Six-state clock model on the fcc lattice of corners and face centres, with J₁ and J₁′

The infinite fcc lattice of corners and face centres consists of the integer points (x, y, z) with no odd coordinate (type A) or two (type B), with metric R² = x² + y² + z². Each site has an angle φ that is a multiple of 60°, and H = Σ 2J cos(φᵢ − φⱼ), counting each pair once, with couplings labelled by symmetry class.

class | R² | example | pairs per site
1 | 2 | (0,0,0) to (1,1,0), A–B | 3
1′ | 2 | (1,1,0) to (1,0,1), B–B | 3

Bound the ground-state energy per site, E₀, for (J₁, J₁′) = (1, 1) and (−1, 1).

With spatial averages C = ⟨2cos(φᵢ − φⱼ)⟩, the energy per site is E = 3J₁C₁ + 3J₁′C₁′. An inequality that holds in every state of a small cluster can be averaged over all the cluster's symmetry images. That makes it a linear constraint on these moments in any configuration, periodic or not. Below, a, b, c, … are the values on a cluster's sites, in order, and brackets give the classes of their pairs. Each step adds a constraint that the last optimum violates, and minimizes E again. The steps were picked from a wider search, with the final certificate known.

For (1, 1), E = 3C₁ + 3C₁′. Term by term, E ≥ −12 at the moments (C₁, C₁′) = (−2, −2).
On the equilateral triangle a (0,0,0), b (1,1,0), c (1,0,1) [ab, ac in class 1; bc in 1′], with [ab] for 2cos(a − b), 3[ab] + 3[ac] + 2[bc] ≥ −8 in all 6³ states, so L₁ = 4 + 3C₁ + C₁′ ≥ 0. It was −4 at the last optimum; now linear programming gives E ≥ −8 at (−2/3, −2).
On the equilateral triangle a (1,1,0), b (1,0,1), c (0,1,1) [all pairs in class 1′], [ab] + [ac] + [bc] ≥ −3 in all 6³ states, so L₂ = 1 + C₁′ ≥ 0. It was −1; now E ≥ −6 at (−1, −1).
On the regular tetrahedron a (0,0,0), b (1,1,0), c (1,0,1), d (0,1,1) [ab, ac, ad in 1; bc, bd, cd in 1′], 3[ab] + 3[ac] + 3[ad] + 2[bc] + 2[bd] + 2[cd] ≥ −10 in all 6⁴ states, so L₃ = 10 + 9C₁ + 6C₁′ ≥ 0. It was −5; now E ≥ −13/3 at (−4/9, −1).
On the sites of L₃, [ab] + [ac] + [ad] + 2[bc] + 2[bd] + 2[cd] ≥ −6 in all 6⁴ states, so L₄ = 2 + C₁ + 2C₁′ ≥ 0. It was −4/9; now E ≥ −4 at (−2/3, −2/3).
The certificate is E + 4 = (1/4)L₃ + (3/4)L₄, in which no term is negative. From above, a search of periodic cells suggests φ = 300° at (0,0,0); φ = 180° at (0,1,1); φ = 120° at (1,1,0); otherwise φ = 0°, with periods (2,0,0), (0,2,0), (0,0,2) (4-site cell). Per cell 2cos(φᵢ − φⱼ) sums to −8 over 12 and −8 over 12 pairs, which matches the optimum, so E₀ = −4.
Relative to the ordering energy (a uniformly random configuration’s energy minus this one’s), 4, the gap went 200%, 100%, 50%, 8.3%, 0, and dropping one constraint reopens it to 20% (L₃) or 8.3% (L₄). For general couplings the multipliers are (2J₁ − J₁′)/4 on L₃ and (9J₁′ − 6J₁)/4 on L₄. Varying J₁′ alone, the proof holds for 2/3 ≤ J₁′ ≤ 2.

For (−1, 1), E = −3C₁ + 3C₁′. With L₁ to L₄, E ≥ −9 at (2, −1).
On the sites of L₁, −3[ab] − 3[ac] + 2[bc] ≥ −8 in all 6³ states, so L₅ = 4 − 3C₁ + C₁′ ≥ 0. It was −3; now E ≥ −6 at (1, −1).
On the sites of L₃, −3[ab] − 3[ac] − 3[ad] + 2[bc] + 2[bd] + 2[cd] ≥ −10 in all 6⁴ states, so L₆ = 10 − 9C₁ + 6C₁′ ≥ 0. It was −5; now E ≥ −13/3 at (4/9, −1).
On the sites of L₃, −[ab] − [ac] − [ad] + 2[bc] + 2[bd] + 2[cd] ≥ −6 in all 6⁴ states, so L₇ = 2 − C₁ + 2C₁′ ≥ 0. It was −4/9; now E ≥ −4 at (2/3, −2/3).
The certificate is E + 4 = (1/4)L₆ + (3/4)L₇. Take φ = 300° at (1,0,1); otherwise φ = 120°, with periods (2,0,0), (0,2,0), (0,0,2) (4-site cell). Per cell 2cos(φᵢ − φⱼ) sums to 8 over 12 and −8 over 12 pairs, which matches the optimum, so E₀ = −4.
Relative to the ordering energy, 4, the gap went 125%, 50%, 8.3%, 0, and dropping one constraint reopens it to 20% (L₆) or 8.3% (L₇). As C₁ = 2/3 − (1/6)L₆ + (1/2)L₇, any configuration within ε of E₀ has 2/3 − (2/3)ε ≤ C₁ ≤ 2/3 + (2/3)ε.

The searches whose results were kept took 0.08 s, with candidate clusters already listed.